Density-matrix conditions for a C₉H₇ cation with two squares in the Pariser–Parr–Pople model

The neutral parent is C₉H₇, with the SMILES [CH2]C1=CC(C2=CC=C2)=C1. Its nine carbons, numbered in that order, have one π orbital each, and the 10 bonds are 1–2–…–8, 2–9, 4–9 and 5–8. The Hamiltonian is H = −t Σ hᵢⱼ + U Σ nᵢ↑nᵢ↓ + Σ Vᵢⱼ(nᵢ − 1)(nⱼ − 1), where hᵢⱼ = Σσ (c†ᵢσ cⱼσ + h.c.) hops along a bond. Here t = 2.4 eV and U = 11.13 eV. The geometry is idealized as flat, with bonds of 1.4 Å, regular rings and radial bonds from the rings; 3–4–5–8 is trans. The last sum has each pair of atoms once. At r Å apart, Vᵢⱼ is the Mataga–Nishimoto form U/(1 + Ur/14.4) rounded to 0.01 eV, which at the shortest distances gives 5.35 eV at 1.40 Å, 4.40 eV at 1.98 Å and 3.71 eV at 2.59 Å.

We bound E₀, the lowest energy of this finite lattice model with eight π electrons and any spin, by minimizing ⟨H⟩ under conditions that every two-electron density matrix obeys. The dual solutions are verified in interval arithmetic.

Bounds are rounded outwards (lower ones down, upper ones up). Gaps, gains and their percentages come from the printed numbers.

The Hückel levels are ±5.721, ±4.580, ±1.974 and 0 (three times) eV, so eight free electrons leave an open shell, with two in the three orbitals at 0 eV. The best determinant found, with Sᶻ = 1, gives E₀ ≤ −16.306 eV and a Lanczos vector of spin 1 over 15,876 determinants gives E₀ ≤ −17.583 eV, a correlation energy of 1.277 eV.

Averaged over spin rotations and the symmetry (3↔9, 6↔8), the one- and two-electron density matrices have 990 distinct entries, which fix ⟨H⟩ and are tied by ⟨Σnᵢ⟩ = 8 and ⟨c†c(Σnᵢ − 8)⟩ = 0. Condition D asks for ⟨A†A⟩ ≥ 0 for every combination A of products cc, which gives blocks of 45 singlet and 36 triplet pairs. Alone, it lets all 28 electron pairs take the ground state of two electrons with the one-body terms divided by 7, after the products of charges are expanded. That energy is at least −7.2397 eV for a singlet and −7.2389 eV for a triplet, so E₀ ≥ 134.58 + 28×(−7.2397) = −68.1316 eV. This puts 4.29 electrons in one orbital.

Q does the same for c†c†, and G for c†c less a constant, with 81 charge and 81 spin operators. T1 and T2 ask for ⟨A†A + AA†⟩ ≥ 0 with A made of ccc or of c†cc, in which three-electron terms cancel. Here their terms lie on at most two atoms or on one of the 14 connected triples. Symmetry splits the blocks further.

conditions | largest block | seconds | E₀ ≥ | gap/correlation energy
DQ | 31 | 1.6 | −33.780 | 1268%
DG | 53 | 3.1 | −18.720 | 89%
DQG | 53 | 3.5 | −18.564 | 77%
DQG + T1 | 60 | 5.3 | −18.313 | 57%
DQG + T2 terms within a bond | 53 | 3.6 | −18.564 | 77%
DQG + T2 terms on any two atoms | 145 | 6.0 | −18.490 | 71%
DQG + T1 + T2 | 187 | 12 | −18.124 | 42%

The optima found violate the missing conditions by these lowest eigenvalues, for A with a unit vector of coefficients over distinct products of spin orbitals.

optimum | Q (singlet, triplet) | G (charge, spin) | T1 (spin ½, 3/2) | T2 (spin ½, 3/2)
D | −3.0, −3.0 | −12, −13 | −3.0, −1.0 | −7.9, −7.6
DQ | imposed | −3.0, −1.2 | −0.50, −0.50 | −3.0, −0.66
DG | −0.050, −0.0098 | imposed | −0.052, −0.019 | −0.058, −0.018
DQG | imposed | imposed | −0.022, −0.015 | −0.029, −0.021
DQG + T1 | imposed | imposed | imposed | −0.023, −0.014

A most violated T2 operator at the DQG optimum has 4%, 59% and 37% of its weight on one, two and three atoms. Of the 0.440 eV that T1 and T2 gain together, T1 alone brings 57% and T2 within bonds 0%. Taking one block out of DQG lowers its unrounded bound (in eV) by 13.055 for G's charge block, 0.778 for D's singlets, 0.594 for G's spin block, 0.146 for Q's singlets, 0.017 for D's triplets and 0.004 for Q's triplets. Some of the uncertified optimal moments compare with the symmetry-averaged trial state's as follows.

moment | DQ | DQG | all five | trial state
⟨n₁⟩ | 0.983 | 0.834 | 0.830 | 0.798
⟨n₂⟩ | 0.833 | 0.937 | 0.950 | 0.949
⟨n₃⟩ | 0.805 | 0.886 | 0.874 | 0.909
⟨n₄⟩ | 0.591 | 0.940 | 0.940 | 0.931
⟨n₅⟩ | 0.985 | 0.871 | 0.858 | 0.764
⟨n₁↑n₁↓⟩ | 0.000 | 0.044 | 0.050 | 0.052
⟨n₂↑n₂↓⟩ | 0.000 | 0.134 | 0.151 | 0.161
⟨n₃↑n₃↓⟩ | 0.000 | 0.054 | 0.063 | 0.081
⟨n₄↑n₄↓⟩ | 0.000 | 0.125 | 0.146 | 0.164
⟨n₅↑n₅↓⟩ | 0.000 | 0.089 | 0.105 | 0.095
⟨h₁₂⟩ | 0.107 | 1.317 | 1.343 | 1.405
⟨h₂₃⟩ | 0.361 | 0.784 | 0.784 | 0.769
⟨h₃₄⟩ | 0.565 | 0.874 | 0.890 | 0.894
⟨h₄₅⟩ | 0.158 | 1.038 | 1.079 | 1.121
⟨h₅₆⟩ | 0.005 | 0.787 | 0.803 | 0.780
⟨S₁·S₂⟩ | 0.001 | −0.344 | −0.339 | −0.340
⟨S₂·S₃⟩ | 0.0001 | −0.139 | −0.126 | −0.101
⟨S₃·S₄⟩ | 0.0001 | −0.173 | −0.170 | −0.131
⟨S₄·S₅⟩ | 0.002 | −0.223 | −0.211 | −0.167
natural occupation 3 | 1.000 | 1.748 | 1.742 | 1.799
natural occupation 4 | 1.000 | 0.870 | 0.873 | 1.000
natural occupation 5 | 1.000 | 0.826 | 0.839 | 1.000
natural occupation 6 | 1.000 | 0.474 | 0.450 | 0.183

As the electron number N varies, the first three rungs give these lower bounds.

N | best determinant | trial spin | E₀ ≤ | DQ | DG | DQG | last gap/correlation energy
7 | −14.331 | 1/2 | −15.684 | −26.364 | −16.654 | −16.544 | 64%
8 | −16.306 | 1 | −17.583 | −33.780 | −18.720 | −18.564 | 77%
9 | −14.330 | 1/2 | −15.473 | −35.341 | −16.116 | −16.025 | 48%
10 | −5.176 | 1 | −6.453 | −22.650 | −8.258 | −7.434 | 77%
11 | 7.929 | 1/2 | 6.576 | −4.104 | 4.380 | 5.716 | 64%